The Hartree–Fock weight in CCCO, from energy moments

CCCO is linear, in the order C–C′–C″–O along z. It has C–C′ = 1.28 Å, C′–C″ = 1.30 Å and C″–O = 1.15 Å. Ĥ is the Coulomb Hamiltonian of 10 electrons (16 more are frozen) in 9 orbitals: 1π⁴ 9σ² 2π⁴ of Hartree–Fock (RHF) in cc-pVDZ, and the lowest 4 of the 7 virtual combinations closest to the STO-3G space. Its rounded integrals define a finite-basis problem, not the continuum one. Energies are in mEh, with totals counted from E(RHF) = −188.343 Eh. The Fock levels are 1π −686 (61% on O), 9σ −485 (94% on C), 2π −434 (57% on C′), 3π 102 (45% on C) and 4π 405 (38% on C′). Percentages are uncertified weights of orbitals on atoms and, below, of vectors in excitations i → a of the RHF determinant (only the largest are listed).

ψ is the lowest of 1500 ¹A₁ states (in C₂v), with energy E₀. Bound w = |⟨Φ|ψ⟩|², for the RHF determinant Φ, from its Lanczos coefficients a_k (diagonal) and b_k, which encode its energy moments, and a sharp floor under the second level. Bounds are rounded outwards. Widths are taken from the printed bounds; other table entries, intermediate steps and diagnostics use unrounded values.

As exceptions, (V/D)², the share of the variance and the share of the slack come from the printed numbers.

The second ¹A₁ level (85% 2π → 3π), rounded down, is β = 85. A verified Cholesky factorization of Ĥ − β plus a rank-one term proves that only ψ lies below it (this step needs the whole matrix, and is not timed below). So w is Φ's whole weight below 85. These are the heaviest excitations in ψ, each with the norm V and mean energy D of its part of ĤΦ, and the first-order weight (V/D)² (all uncertified):
excitation | coupling V | energy D | (V/D)² | weight in ψ
2π² → 3π² | 183 | 935 | 0.038 | 0.040
1π² → 3π² | 177 | 1497 | 0.014 | 0.016
2π² → 4π² | 176 | 1318 | 0.018 | 0.013
1π² → 3π 4π | 159 | 1901 | 0.0070 | 0.011
9σ² → 3π 4π | 56 | 1266 | 0.0020 | 0.0054

Their V² make up 85% of the variance, b₁² = 382.98². With a₁ = 0, Cantelli's inequality gives w ≥ 85²/(85² + 382.98²) ≈ 0.046. Next, a₂ = 1402.29, so the Ritz values are 701.145 ∓ √(701.145² + 382.98²) = −97.78 and 1500.07. As E₀ is below the first, averaging (Ĥ − 1500.07)² in Φ gives w ≤ (382.98² + 1500.07²)/1597.85² ≈ 0.939 (Gauss). For the other side, the pivots of the Lanczos matrix minus β start from d₁ = −85, with d₂ = 1402.29 − 85 + 382.98²/85 = 3042.9. Closing the chain with a* = β + b₂²/d₂ = 85 + 806.98²/3042.9 = 299.0 makes β an eigenvalue, with the levels −273.1, 85 and 1889.4 (Gauss–Radau) and the lowest eigenvector (1, −0.7131, 1.0058). No spectrum with these moments has less weight below β (Chebyshev–Markov–Stieltjes), so w ≥ 1/(1 + 0.7131² + 1.0058²) ≈ 0.396.

Repeating this for 10 steps (22 ms to find a_k and b_k), the lowest levels also enclose E₀ (Lehmann, Ritz). The last column uses the uncertified w = 0.8813:
k | a_k | b_k | d_k | a* | E₀ ≥ | E₀ ≤ | w ≥ | w ≤ | width/(1 − w)
1 | 0 | 383 | −85 | −1641 | −1725.6 | 0 | 0.046 | 1 | 8.0
2 | 1402 | 807 | 3043 | 299 | −273.1 | −97.7 | 0.396 | 0.939 | 4.6
3 | 2448 | 1193 | 2149 | 747 | −157.8 | −116.0 | 0.688 | 0.909 | 1.9
4 | 2673 | 1371 | 1926 | 1060 | −135.4 | −121.4 | 0.800 | 0.894 | 0.79
5 | 3112 | 1305 | 2051 | 915 | −127.8 | −123.4 | 0.851 | 0.887 | 0.30
6 | 2911 | 1429 | 1996 | 1109 | −125.6 | −124.0 | 0.869 | 0.884 | 0.13
7 | 3544 | 1809 | 2435 | 1429 | −124.85 | −124.24 | 0.8760 | 0.8822 | 0.052
8 | 4477 | 2614 | 3049 | 2326 | −124.61 | −124.31 | 0.8785 | 0.8818 | 0.028
9 | 5920 | 2399 | 3594 | 1686 | −124.47 | −124.34 | 0.8800 | 0.8815 | 0.013
10 | 4455 | 1831 | 2768 | 1296 | −124.405 | −124.360 | 0.88078 | 0.88135 | 0.0048

At k = 3, 87% of the slack is in the lower bound, whose spectrum puts 0.25 at 85. The true second level has no weight, and the heaviest excited levels have 0.0080 at 362 (34% 2π² → 3π²), 0.015 at 507 (36% 2π → 4π) and 0.016 at 749 (16% 9σ² → 3π 4π), uncertified. Lowering β to −20 or −82 would leave w ≥ 0.387 or 0.060. Knowing E₀ = −124.37 would give Eckart's w ≥ 85/209.37 ≈ 0.405, and Gordon's w ≤ 1/(1 + (124.37/382.98)²) ≈ 0.905, and then [0.793, 0.889] at k = 2, [0.855, 0.884] at k = 3 and [0.8723, 0.8821] at k = 4.

Varying C″–O, with new orbitals each time:
C″–O | b₁ | a₂ | b₂ | β | w ≥ (Cantelli) | w at k = 2 | w later | heaviest excitation
1.00 Å | 394 | 1561 | 812 | 127 | 0.094 | [0.519, 0.947] | [0.8990, 0.9022] at k = 7 | 3.4% 2π² → 3π²
1.15 Å | 383 | 1402 | 807 | 85 | 0.046 | [0.396, 0.939] | [0.8785, 0.8818] at k = 8 | 4.0% 2π² → 3π²
1.30 Å | 368 | 1297 | 809 | 48 | 0.016 | [0.276, 0.935] | [0.8555, 0.8594] at k = 9 | 4.9% 2π² → 3π²

So w falls at each step from 1.00 Å to 1.30 Å.